An acceptor in a spherical valence band without spin–orbit coupling in an exchange field

The Luttinger parameters are γ₁ = 1 and γ₂ = γ₃ = 0.4. With spin-1 matrices J, in effective atomic units, H = 1.3p² − 1.2(p·J)² − J_z − 1/r. Enclose E, the lowest level with F_z = L_z + J_z = 0 and even parity, in the 3D continuum.

Bounds are rounded outwards (lower ones down, upper ones up). Gaps and percentages come from the printed numbers.

The bands' inverse masses are 0.2 and 2.6. At p = 0 the states J_z = 1, 0, −1 have energies −1, 0 and 1, so the lowest edge is E₀ = −1. The kinetic energy is ½p·Gp for a 9×9 matrix G, whose symmetric choice has eigenvalues −1 (×3), 1.4 (×5) and 5. The momenta commute, so 1.2iε_abc J_c can be added to G_ab for free, which makes them 0.2 (×8) and 7.4.

The kinetic energy is at least 0.1p², and the sector's lowest Coulomb level has n = 1, so E ≥ −1/(2·0.2·1²) − 1 ≥ −3.5000. From above, the trial function e^(−λr) with nℓ, m, spin = 1s, 0, 0 has ⟨H⟩ = 0.5λ² − λ, and λ = 1 gives E ≤ −0.5.

To prove E ≥ ε, show that H − ε has no negative eigenvalue. For a share t of the kinetic energy, write H − ε = [t(p² + λ²)/2 − 1/r] + W. The bracket is diagonal in the Sturmians, which are Coulomb functions with the common exponent λ and ⟨1/r⟩ = 1. Its entries are tλn − 1, with n = radial nodes + ℓ + 1, so only the first few are negative. W is a sum of squares ‖Xψ‖². Projecting each Xψ on a few Sturmians can only lower it, and leaves a finite matrix (Bazley–Fox).

Take t = 0.19, λ = 4.3 and ε = −2.7566, so that W = ½p·(G − 0.19)p + diag(0.00005, 1.00005, 2.00005). Drop the last term, which is positive. Let c₁ to c₁₀ be ψ's coefficients on (nℓ, m, spin) = (1s, 0, 0), (2s, 0, 0), (3s, 0, 0), (3d, 1, −1), (3d, 0, 0), (3d, −1, 1), (4s, 0, 0), (4d, 1, −1), (4d, 0, 0), (4d, −1, 1). The bracket is nonnegative on all others, and on these it gives
  −0.183c₁² + 0.634c₂² + 1.451c₃² + 1.451c₄² + 1.451c₅² + 1.451c₆² + 2.268c₇² + 2.268c₈² + 2.268c₉² + 2.268c₁₀².
Projected on n ≤ 3, the term in p·(G − t)p adds
  1.567(c₁ + (√2/3)c₂ − (√3/3)c₃ + (80√2/81)c₄ − 1.613c₅ + (80√2/81)c₆ − (1/3)c₇ + (80√3/243)c₈ − 0.6584c₉ + (80√3/243)c₁₀)²
  + 1.742(c₂ − (√2/2)c₇ + (40√6/81)c₈ − (80√2/81)c₉ + (40√6/81)c₁₀)²
  + 0.06402(c₄ − (80√3/201)c₅ + (40/67)c₆ + (√6/6)c₈ − 0.2814c₉ + (20√6/201)c₁₀)²
  + 0.04634(c₅ − 0.3838c₆ + (√6/6)c₉ − 0.1567c₁₀)²
  + 0.03438(c₆ + (√6/6)c₁₀)²
  + 0.05335(c₈ − (80√3/201)c₉ + (40/67)c₁₀)²
  + 0.03861(c₉ − 0.3838c₁₀)²
  + 0.02865(c₁₀)².
The sum has the diagonal 1.38, 2.72, 1.97, 4.57, 5.60, 4.57, 3.31, 5.39, 6.42, 5.39. Eliminating c₁₀ down to c₁ gives the pivots 5.39, 4.05, 3.04, 2.47, 4.14, 2.74, 1.99, 1.52, 0.993, 0.016. With no negative pivots, E ≥ −2.7566.

Now every square is projected on n ≤ N + 1 and ℓ ≤ max ℓ + 1. The upper bound is Rayleigh–Ritz's on n ≤ N, with its own λ, and both are checked in interval arithmetic.
N | max ℓ | functions | λ | t | lower | upper | gap/binding | seconds, given λ
1 | 0 | 1 | 3.5 | 0.18 | −2.17 | −0.5 | 2.4 | 0.04
2 | 1 | 2 | 2.9 | 0.198 | −1.87 | −0.5 | 1.9 | 0.04
3 | 2 | 6 | 2.8 | 0.198 | −1.785 | −1.60 | 0.26 | 0.05
5 | 4 | 17 | 2.8 | 0.188 | −1.739 | −1.681 | 0.082 | 0.06
7 | 5 | 31 | 2.5 | 0.198 | −1.722 | −1.6984 | 0.033 | 0.07
10 | 6 | 64 | 2.5 | 0.198 | −1.7120 | −1.7033 | 0.012 | 0.08
14 | 7 | 104 | 2.5 | 0.198 | −1.7083 | −1.70508 | 0.0046 | 0.1
20 | 8 | 200 | 2.5 | 0.198 | −1.7067 | −1.70548 | 0.0017 | 0.2
28 | 10 | 358 | 2.5 | 0.198 | −1.70602 | −1.70558 | 6.2e-4 | 0.4
40 | 13 | 634 | 2.5 | 0.198 | −1.70576 | −1.70560 | 2.3e-4 | 2
The binding energy obeys 0.70560 ≤ E₀ − E ≤ 0.70576, and relative gaps use its lower end. The earlier lower bounds fall short of the best upper one by 254% (heaviest mass) and 149% (the worked projection).

Keeping only the lowest angular momenta, at N = 20 and the same λ, with t searched afresh:
max ℓ | its weight in ψ at N = 40 (uncertified) | lower | upper
0 | 0.69777 | −2.00 | −0.4
2 | 0.30021 | −1.7084 | −1.7008
4 | 0.00201 | −1.7067 | −1.70546
6 | 8.7e-6 | −1.7067 | −1.70548

The best Ritz function's moments (uncertified), with the first trial's in brackets, are ⟨1/r⟩ ≈ 3.01 (1.00), ⟨r⟩ ≈ 0.595 (1.50), ⟨p²⟩ ≈ 14.4 (1.00), ⟨J_z⟩ ≈ 0.203 (0) and ⟨J_z²⟩ ≈ 0.235 (0).

Other levels, bounded the same way:
sector | level | lower | upper | level − E ≥ | ≤
F_z = 1, even | 1 | −2.35034 | −2.35016 | −0.64474 | −0.64440
F_z = 1, odd | 1 | −1.42244 | −1.42243 | 0.28316 | 0.28333
F_z = 0, odd | 1 | −1.21492 | −1.21491 | 0.49068 | 0.49085

Varying the coefficient of −J_z:
coefficient of −J_z | E₀ | binding at least | at most
0 | 0 | 1.61417 | 1.61431
0.5 | −0.5 | 1.13527 | 1.13555
1 | −1 | 0.70560 | 0.70576
2 | −2 | 0.1366 | 0.1380
4 | −4 | 0.08292 | 0.08300